C₂¹¹⁺ at a bond length of 2, lowest δg state: bounding the mean inverse distance from a nucleus from both sides by a moment bootstrap

An electron moves around two fixed nuclei on the z axis: A, of charge 6, at z = −1, and B, of charge 6, at z = 1. Its distances are a from A and b from B. E is the lowest level with angular momentum 2 about the z axis. In atomic units, without the constant Coulomb energy between A and B,
  H = −∇²/2 + V, with V = −6/a − 6/b.
Take it as known from a trial state that E ≤ −4.91362. The trial state's other means are not bounds, however. The task is to bound the mean inverse distance from a nucleus in the exact state, without a basis set.

Use the prolate spheroidal coordinates λ = (a + b)/2 and μ = (a − b)/2, and let p = λ² − μ², so that λ ≥ 1, −1 ≤ μ ≤ 1 and V = −12λ/p. The lowest state is unique and has no nodes beyond those that its symmetry forces, so it is χ times a function of λ and μ that is even in μ, where χ = (x + iy)². As ∇²χ = 0, ∇²(χf) = χΔf, where Δf = ∇²f + 2∇χ·∇f/χ. Then
  |∇λ|² = (λ² − 1)/p, |∇μ|² = (1 − μ²)/p, ∇λ·∇μ = 0, Δλ = 6λ/p, Δμ = −6μ/p.
The quantity to bound is the mean of O = λ/p. In the trial state, which comes from a large variational calculation, this mean is about 0.637 (computed).

Let ψ be the lowest state, ⟨X⟩ the mean of X with weight |ψ|², and g = ∇ ln(ψ/χ). For any function f, ⟨f(H − E)⟩ = 0, which after integrating by parts reads
  ⟨f|g|²/2 + f(V − E) − Δf/4⟩ = 0.
For any vector field Y, integrating by parts gives
  ⟨Y·g + div Y/2⟩ = 0,
where div includes the weight |χ|², so that div(h∇v) = ∇h·∇v + hΔv. Here Y and ∇f must stay bounded near the charges, have no jumps, and grow at most like a power, so that no boundary term is left. The bootstrap keeps a few of these identities, forgets that they come from a wave function, and allows any probability distribution of the configuration and of g that satisfies them. The bound is the most extreme mean of any allowed distribution. An identity that this distribution already satisfies can't improve it alone. One that it violates may not either, if other distributions tie with it. To prove a bound, add the identities with multipliers, so that f and Y become sums. Completing the square in g gives
  ⟨f(V − E) − Δf/4 + div Y/2 − |Y|²/(2f)⟩ ≤ 0, provided that f ≥ 0.
As f ≥ 0, this stays true with E raised to −4.91362. Call the function in these brackets U. Then if O + U ≥ C everywhere, ⟨O⟩ ≥ C, and if O − U ≤ C everywhere, ⟨O⟩ ≤ C. “Proved” means that this was verified rigorously for all configurations by Bernstein subdivision. Proved bounds are rounded outwards. Limits are for ε → 0⁺, and a vanishing probability can still add to a mean that is large there. The distributions are rounded, so they meet even the kept identities only to within about 3% of their terms.

Each round scans a list of 26 simple identities for single additions, taking each f with its matching Y. It also looks for groups, by adding all the identities up to some degree and, if they gain, dropping the least useful in turn. It sets aside additions that gain too little, are numerically doubtful, or would bring more than 6 new identities or 14 in all. Of the rest it keeps the one with the largest estimate of ln(old gap/new gap)/(n + 1), even if another has a better bound. Here n is the number of identities added, and the gap is to the trial state's mean of O. Any other additions shown are picked afterwards, and only if their bounds are worse and don't nearly tie. The tests on the distributions also come afterwards, and play no part in the choice.

First the lower bound. Start with (1) and (2):
  (1) f = 1: ⟨|g|²⟩/2 − 12⟨λ/p⟩ − E = 0.
  (2) Y = ∇λ: ⟨∇λ·g⟩ + 3⟨λ/p⟩ = 0.
With f = 0.133 and Y = 0.2∇λ, ⟨O⟩ ≥ 0.503 is proved.
The allowed distribution with the smallest ⟨O⟩ is about this one (computed), which no wave function has:
  probability 1 at λ = 3, μ = 1 (on the axis, 2.0 from B), with g = −1.5∇λ
  probability 0.26ε at λ = 1 + ε, μ = 1 (at B), with g = −1.5∇λ

Round 1. Some of the candidate identities, tested on this distribution with E = −4.91362:
  (3) Y = μ∇μ: ⟨μ∇μ·g⟩ + ⟨1/p⟩/2 − 7⟨μ²/p⟩/2 = 0.
    Here the left side is 0 + 0.128 − 0.893 ≈ −0.765.
  (4) f = λ: ⟨λ|g|²⟩/2 − 3⟨λ/p⟩/2 − 12⟨λ²/p⟩ − E⟨λ⟩ = 0.
    Here the left side is 3.4 − 0.8 − 15.1 + 14.7 ≈ 2.2.
  (5) Y = λ∇λ: ⟨λ∇λ·g⟩ + 7⟨λ²/p⟩/2 − ⟨1/p⟩/2 = 0.
    Here the left side is −4.50 + 4.39 − 0.13 ≈ −0.24.
Adding identities to those kept so far would give (computed):
  (3): ⟨O⟩ ≥ 0.588
  (4) and (5): ⟨O⟩ ≥ 0.545
Keep (3). With f = 0.44 and Y = 1.06∇λ − 0.5μ∇μ, ⟨O⟩ ≥ 0.587 is proved.
The allowed distribution with the smallest ⟨O⟩ is about this one (computed), which no wave function has:
  probability 1 at λ = 1.81, μ = 0.44 (1.4 from B), with g = −2.41∇λ + 0.5∇μ

Round 2. Some of the candidate identities, tested on this distribution with E = −4.91362:
  (6) f = λ²: ⟨λ²|g|²⟩/2 + ⟨1/p⟩/2 − 7⟨λ²/p⟩/2 − 12⟨λ³/p⟩ − E⟨λ²⟩ = 0.
    Here the left side is 7.1 + 0.2 − 3.7 − 23.1 + 16.1 ≈ −3.4.
  (7) Y = λ²∇λ: ⟨λ²∇λ·g⟩ + 4⟨λ³/p⟩ − ⟨λ/p⟩ = 0.
    Here the left side is −5.83 + 7.69 − 0.59 ≈ 1.27.
  (4) as above.
    Here the left side is 3.9 − 0.9 − 12.8 + 8.9 ≈ −0.9.
  (5) as above.
    Here the left side is −3.22 + 3.72 − 0.16 ≈ 0.34.
Adding identities to those kept so far would give (computed):
  (6) and (7): ⟨O⟩ ≥ 0.603
  (4) and (5): ⟨O⟩ ≥ 0.611
Keep (4) and (5). Leaving one of them out would give, for example (computed):
  (4) alone: no gain (meaning under about 1% of what is left to gain)
With f = 0.3543 + 0.128λ and Y = (0.8 + 0.4λ)∇λ − 0.7μ∇μ, ⟨O⟩ ≥ 0.61 is proved.
The allowed distribution with the smallest ⟨O⟩ is about this one (computed), which no wave function has:
  probability 0.84 at λ = 1.61, μ = 0.36 (1.3 from B), with g = −2.58∇λ + 0.45∇μ
  probability 0.16 at λ = 2.86, μ = 1 (on the axis, 1.9 from B), with g = −2.7∇λ + 0.972∇μ
  probability 0.017ε at λ = 1/ε + 1, μ = 1 (far away, on the axis, on the side of B), with g = −3.13∇λ

Round 3. Some of the candidate identities, tested on this distribution with E = −4.91362:
  (8) Y = λμ∇μ: ⟨λμ∇μ·g⟩ + ⟨λ/p⟩/2 − 7⟨λμ²/p⟩/2 = 0.
    Here the left side is 0.077 + 0.306 − 0.472 ≈ −0.089.
  (9) Y = μ²∇λ: ⟨μ²∇λ·g⟩ + 3⟨λμ²/p⟩ = 0.
    Here the left side is −0.614 + 0.405 ≈ −0.209.
  (10) Y = λμ²∇λ: ⟨λμ²∇λ·g⟩ + 7⟨λ²μ²/p⟩/2 − ⟨μ²/p⟩/2 = 0.
    Here the left side is −1.58 + 1.04 − 0.03 ≈ −0.57.
Adding identities to those kept so far would give (computed):
  (8): ⟨O⟩ ≥ 0.6264
  (9): ⟨O⟩ ≥ 0.6232
  (10): ⟨O⟩ ≥ 0.6174
Keep (8). With f = 0.2308 + 0.243λ and Y = (0.45 + 0.76λ)∇λ + (−0.14μ − 0.4λμ)∇μ, ⟨O⟩ ≥ 0.6261 is proved.
The allowed distribution with the smallest ⟨O⟩ is about this one (computed), which no wave function has:
  probability 0.662 at λ = 1.92, μ = 0.45 (1.5 from B), with g = −2.74∇λ + 0.59∇μ
  probability 0.25 at λ = 1.75, μ = 0.45 (1.3 from B), with g = −2.71∇λ + 0.58∇μ
  probability 0.088 at λ = 1, μ = 0.44 (between A and B, 0.56 from B), with g = −2.55∇λ + 0.5∇μ
  probability 0.016ε at λ = 1/ε + 1, μ = 0 (far away, in the midplane), with g = −3.13∇λ

Round 4. Some of the candidate identities, tested on this distribution with E = −4.91362:
  (9) as above.
    Here the left side is −0.382 + 0.378 ≈ −0.004.
  (11) f = λμ²: ⟨λμ²|g|²⟩/2 − ⟨λ/p⟩/2 + 2⟨λμ²/p⟩ − 12⟨λ²μ²/p⟩ − E⟨λμ²⟩ = 0.
    Here the left side is 1.00 − 0.31 + 0.25 − 2.61 + 1.78 ≈ 0.11.
  (10) as above.
    Here the left side is −0.717 + 0.760 − 0.039 ≈ 0.004.
  (12) Y = λμ³∇μ: ⟨λμ³∇μ·g⟩ + 3⟨λμ²/p⟩/2 − 9⟨λμ⁴/p⟩/2 = 0.
    Here the left side is 0.026 + 0.189 − 0.114 ≈ 0.101.
  (13) f = μ²: ⟨μ²|g|²⟩/2 − ⟨1/p⟩/2 + 7⟨μ²/p⟩/2 − 12⟨λμ²/p⟩ − E⟨μ²⟩ = 0.
    Here the left side is 0.53 − 0.19 + 0.27 − 1.51 + 0.99 ≈ 0.09.
  (14) Y = μ³∇μ: ⟨μ³∇μ·g⟩ + 3⟨μ²/p⟩/2 − 9⟨μ⁴/p⟩/2 = 0.
    Here the left side is 0.016 + 0.116 − 0.070 ≈ 0.062.
Adding identities to those kept so far would give (computed):
  (9): no gain
  (10) and (11): ⟨O⟩ ≥ 0.6329
  (12): ⟨O⟩ ≥ 0.6337
  (9) and (13): ⟨O⟩ ≥ 0.6307
  (14): ⟨O⟩ ≥ 0.6313
Keep (12). With f = 0.28839 + 0.3159λ and Y = (0.599 + 0.99λ)∇λ + (−0.224μ − 0.52λμ + 0.09λμ³)∇μ, ⟨O⟩ ≥ 0.6335 is proved.

Now the upper bound. Start with (1) and (2).
With f = 0.14 and Y = 0.9∇λ, ⟨O⟩ ≤ 2.21 is proved.
The allowed distribution with the largest ⟨O⟩ is about this one (computed), which no wave function has:
  probability 1 at λ = 3, μ = 1 (on the axis, 2.0 from B), with g = −6.43∇λ
  probability 3.6ε at λ = 1 + ε, μ = 1 (at B), with g = −6.43∇λ

Round 1. Some of the candidate identities, tested on this distribution with E = −4.91362:
  (13) as above.
    Here the left side is 20.7 − 1.0 + 6.7 − 26.1 + 4.9 ≈ 5.2.
  (9) as above.
    Here the left side is −6.43 + 6.53 ≈ 0.10.
  (3) as above.
    Here the left side is 0 + 0.96 − 6.74 ≈ −5.78.
Adding identities to those kept so far would give (computed):
  (9) and (13): ⟨O⟩ ≤ 1.43
  (3): ⟨O⟩ ≤ 0.71
Keep (3). With f = 0.4 and Y = 1.3∇λ − 0.9μ∇μ, ⟨O⟩ ≤ 0.715 is proved.
The allowed distribution with the largest ⟨O⟩ is about this one (computed), which no wave function has:
  probability 1 at λ = 1.58, μ = 0.52 (1.1 from B), with g = −3.25∇λ + 1.17∇μ

Round 2. Some of the candidate identities, tested on this distribution with E = −4.91362:
  (9) as above.
    Here the left side is −0.591 + 0.576 ≈ −0.015.
  (14) as above.
    Here the left side is 0.054 + 0.182 − 0.148 ≈ 0.088.
  (6) as above.
    Here the left side is 9.4 + 0.2 − 3.9 − 21.3 + 12.3 ≈ −3.3.
  (7) as above.
    Here the left side is −5.45 + 7.09 − 0.71 ≈ 0.93.
  (4) as above.
    Here the left side is 6.0 − 1.1 − 13.5 + 7.8 ≈ −0.8.
  (5) as above.
    Here the left side is −3.45 + 3.93 − 0.22 ≈ 0.26.
Adding identities to those kept so far would give (computed):
  (9): no gain
  (14): ⟨O⟩ ≤ 0.695
  (6) and (7): no gain
  (4) and (5): no gain
Keep (14). With f = 0.44 and Y = 1.4∇λ + (0.2μ³ − μ)∇μ, ⟨O⟩ ≤ 0.698 is proved.
The allowed distribution with the largest ⟨O⟩ is about this one (computed), which no wave function has:
  probability 0.961 at λ = 1.58, μ = 0.43 (1.2 from B), with g = −3.18∇λ + 0.94∇μ
  probability 0.039 at λ = 1.6, μ = 1 (on the axis, 0.60 from B), with g = −3.18∇λ + 1.82∇μ

Round 3. Some of the candidate identities, tested on this distribution with E = −4.91362:
  (4) as above.
    Here the left side is 5.5 − 1.0 − 13.2 + 7.8 ≈ −0.9.
  (6) as above.
    Here the left side is 8.7 + 0.2 − 3.9 − 20.9 + 12.3 ≈ −3.6.
  (13) as above.
    Here the left side is 0.81 − 0.22 + 0.36 − 1.94 + 1.06 ≈ 0.07.
  (9) as above.
    Here the left side is −0.490 + 0.484 ≈ −0.006.
  (8) as above.
    Here the left side is 0.216 + 0.348 − 0.565 ≈ −0.001.
  (5) as above.
    Here the left side is −3.32 + 3.86 − 0.22 ≈ 0.32.
Adding identities to those kept so far would give (computed):
  (4) and (6): ⟨O⟩ ≤ 0.657
  (9) and (13): ⟨O⟩ ≤ 0.687
  (8): no gain
  (4) and (5): no gain
Keep (4) and (6). Leaving one of them out would give, for example (computed):
  (4) alone: no gain
  (6) alone: no gain
With f = 1.267 − 0.15λ + 0.024λ² and Y = 3.15∇λ + (0.34μ³ − 2.04μ)∇μ, ⟨O⟩ ≤ 0.659 is proved.
The allowed distribution with the largest ⟨O⟩ is about this one (computed), which no wave function has:
  probability 0.666 at λ = 1.49, μ = 0.43 (1.1 from B), with g = −2.87∇λ + 0.78∇μ
  probability 0.33 at λ = 2.29, μ = 0.28 (2.0 from B), with g = −3∇λ + 0.54∇μ
  probability 0.004 at λ = 1.1, μ = 1 (on the axis, 0.10 from B), with g = −2.79∇λ + 1.5∇μ

Round 4. Some of the candidate identities, tested on this distribution with E = −4.91362:
  (13) as above.
    Here the left side is 0.43 − 0.21 + 0.30 − 1.47 + 0.75 ≈ −0.20.
  (9) as above.
    Here the left side is −0.287 + 0.368 ≈ 0.081.
  (5) as above.
    Here the left side is −3.58 + 3.80 − 0.21 ≈ 0.01.
  (8) as above.
    Here the left side is 0.154 + 0.327 − 0.429 ≈ 0.052.
Adding identities to those kept so far would give (computed):
  (9) and (13): ⟨O⟩ ≤ 0.6481
  (5): ⟨O⟩ ≤ 0.6559
  (8): ⟨O⟩ ≤ 0.6536
Keep (9) and (13). Leaving one of them out would give, for example (computed):
  (13) alone: ⟨O⟩ ≤ 0.6550
  (9) alone: ⟨O⟩ ≤ 0.6545
With f = 1.3395 − 0.18λ + 0.03λ² + 0.483μ² and Y = (3.24 + 1.4μ²)∇λ + (−1.62μ − 0.28μ³)∇μ, ⟨O⟩ ≤ 0.6486 is proved.

Together, 0.6335 ≤ ⟨O⟩ ≤ 0.6486.